Temple's bound with a proved gap for a 16-site piece of the square lattice in the Hubbard model

The sites, with one orbital each, lie on a square grid:

 1   2           3
 4   5   6   7   8   9
    10  11  12  13  14
            15  16

The 21 nearest-neighbour bonds are 1–2, 4–5–6–7–8–9, 10–11–12–13–14, 15–16, 1–4, 2–5, 3–8, 5–10, 6–11, 7–12, 8–13, 9–14, 12–15 and 13–16. The Hamiltonian is H = −t Σ hᵢⱼ + U Σ nᵢ↑nᵢ↓, where hᵢⱼ = Σσ (c†ᵢσ cⱼσ + h.c.) hops along a bond. Here t = 1 and U = 8, so energies are in units of t.

With five electrons and total spin 3/2, this finite lattice model has 24,752 multiplets, with energies E₀ ≤ E₁ ≤ …. We bound E₀ from both sides, using only products of the Hamiltonian with vectors.

Bounds are rounded outwards: lower ones (including Temple's ρ) down, and upper ones (the mean energies) up. Differences and percentages come from the printed numbers.

Temple's inequality says that a state with mean energy m and variance σ² gives E₀ ≥ m − σ²/(ρ − m), provided that m < ρ ≤ E₁. It follows from ⟨(H − E₀)(H − ρ)⟩ ≥ 0. A Ritz value for E₁ is an upper bound, so it can't serve as ρ. But the repulsion is positive, so no level Eⱼ falls as U grows, and at U = 0 all are known. The one-electron levels are ±2.9823, ±2.4104, ±1.7215, ±1.4580, ±0.9380, ±0.4893, ±0.2958 and 0 (twice). Listing their occupations from the lowest up, the free quartets begin:

level | occupations | energy
E₀ | 2111 | −11.5545
E₁ | 21101 | −11.0345
E₂ | 1211 | −10.9826
E₃ | 21011 | −10.7710
E₄ | 211001 | −10.5858
E₅ | 12101 | −10.4626
E₆ | 2110001 | −10.3923
E₇ | 210101 | −10.3223
E₈ | 1121 | −10.2937
E₉ | 12011 | −10.1991
E₁₀ | 2101001 | −10.1288
E₁₁–E₁₂ | 21100001, 211000001 | −10.0965
E₁₃ | 20111 | −10.0821
E₁₄ | 1112 | −10.0302
E₁₅ | 121001 | −10.0139
E₁₆–E₁₇ | 21010001, 210100001 | −9.8330

The free E₁ gives ρ = −11.035, but at U = 8 the best trial state has m = −10.5679446, which is above it. So start from E₁₆ ≥ −9.833 and raise U in steps, with the start and the steps planned from the numerical low spectrum up to the final U. Eⱼ ≥ x means that at most j levels lie below x, so finding i of them in a window under x leaves at most j − i below the window, there and at all larger U. Residuals verify each value to 10⁻⁴ (1.5 s in all, without the planning).

U | known | eigenvalues found below that | conclusion
0.65 | E₁₆ ≥ −9.833 | −9.8461, −9.8815, −9.9120, −9.9251, −9.9583, −9.9620, −10.0481, −10.1454, −10.1679, −10.2239, −10.3008 | E₅ ≥ −10.301
1.25 | E₅ ≥ −10.301 | −10.3123 | E₄ ≥ −10.313
2.1 | E₄ ≥ −10.313 | −10.3309 | E₃ ≥ −10.331
3.9 | E₃ ≥ −10.331 | −10.3415 | E₂ ≥ −10.342
4.7 | E₂ ≥ −10.342 | −10.3463 | E₁ ≥ −10.347

So ρ = −10.347 is valid at U = 8, whereas such a chain from E₁₁ or E₁₄ is estimated to end near −10.63 or −10.62. The trial states are Lanczos vectors grown from the free ground quartet, which has Σ⟨nᵢ↑nᵢ↓⟩ = 0.0010 + 2×0.0020 + 0.0014 + 0.0155 + 0.0232 + 0.0277 + 0.0463 + 0.0072 + 0.0040 + 0.0239 + 0.0544 + 0.0456 + 0.0055 + 0.0122 + 0.0111 = 0.2830, and so m ≈ −11.5545 + 8×0.2830. The tridiagonal matrix begins with −9.29, 0.91, −3.03, 0.03, −1.84 on its diagonal and 3.60, 2.60, 4.04, 4.64 beside it. Lehmann's bound is Temple's for the vector of the same Krylov space that makes it highest. Widths are shares of the 1.28 that m gains in all.

Lanczos steps | m ≥ E₀ | σ² | ρ − m | Temple | width | Lehmann | width
0 | −9.290 | 13.0 | −1.057 | no bound | – | no bound | –
1 | −10.435 | 0.619 | 0.088 | −17.5 | 552% | −17.3 | 536%
2 | −10.523 | 0.203 | 0.176 | −11.68 | 90% | −11.41 | 69%
3 | −10.547 | 0.0630 | 0.200 | −10.87 | 25% | −10.78 | 18%
4 | −10.558 | 0.0317 | 0.211 | −10.71 | 12% | −10.645 | 6.8%
6 | −10.564 | 0.00913 | 0.217 | −10.607 | 3.4% | −10.584 | 1.6%
8 | −10.5666 | 0.00322 | 0.2196 | −10.582 | 1.2% | −10.5725 | 0.46%
10 | −10.5674 | 0.00146 | 0.2204 | −10.5741 | 0.52% | −10.5696 | 0.17%
12 | −10.56774 | 0.000677 | 0.22074 | −10.5709 | 0.25% | −10.56862 | 0.069%
15 | −10.56791 | 0.000151 | 0.22091 | −10.56860 | 0.054% | −10.56814 | 0.018%
20 | −10.5679446 | 0.0000063 | 0.2209446 | −10.567974 | 0.0023% | −10.567957 | 0.00097%

Taking E₀ ≈ −10.5679446, after three steps the upper bound is off by 0.021 and Temple's by 0.30. The inequality allows the admixed states to sit at ρ, 0.221 above E₀, while their typical excitation energy σ²/(m − E₀) is 0.0630/0.021 ≈ 3.0. The numerical E₁ ≈ −10.179 in place of ρ would narrow Temple's last bracket by a factor of 1.76. Temple's last bound is −10.567974, and Lehmann's best gives −10.567957 ≤ E₀ ≤ −10.5679446. This quartet is nondegenerate, with the next at least 0.2209446 higher.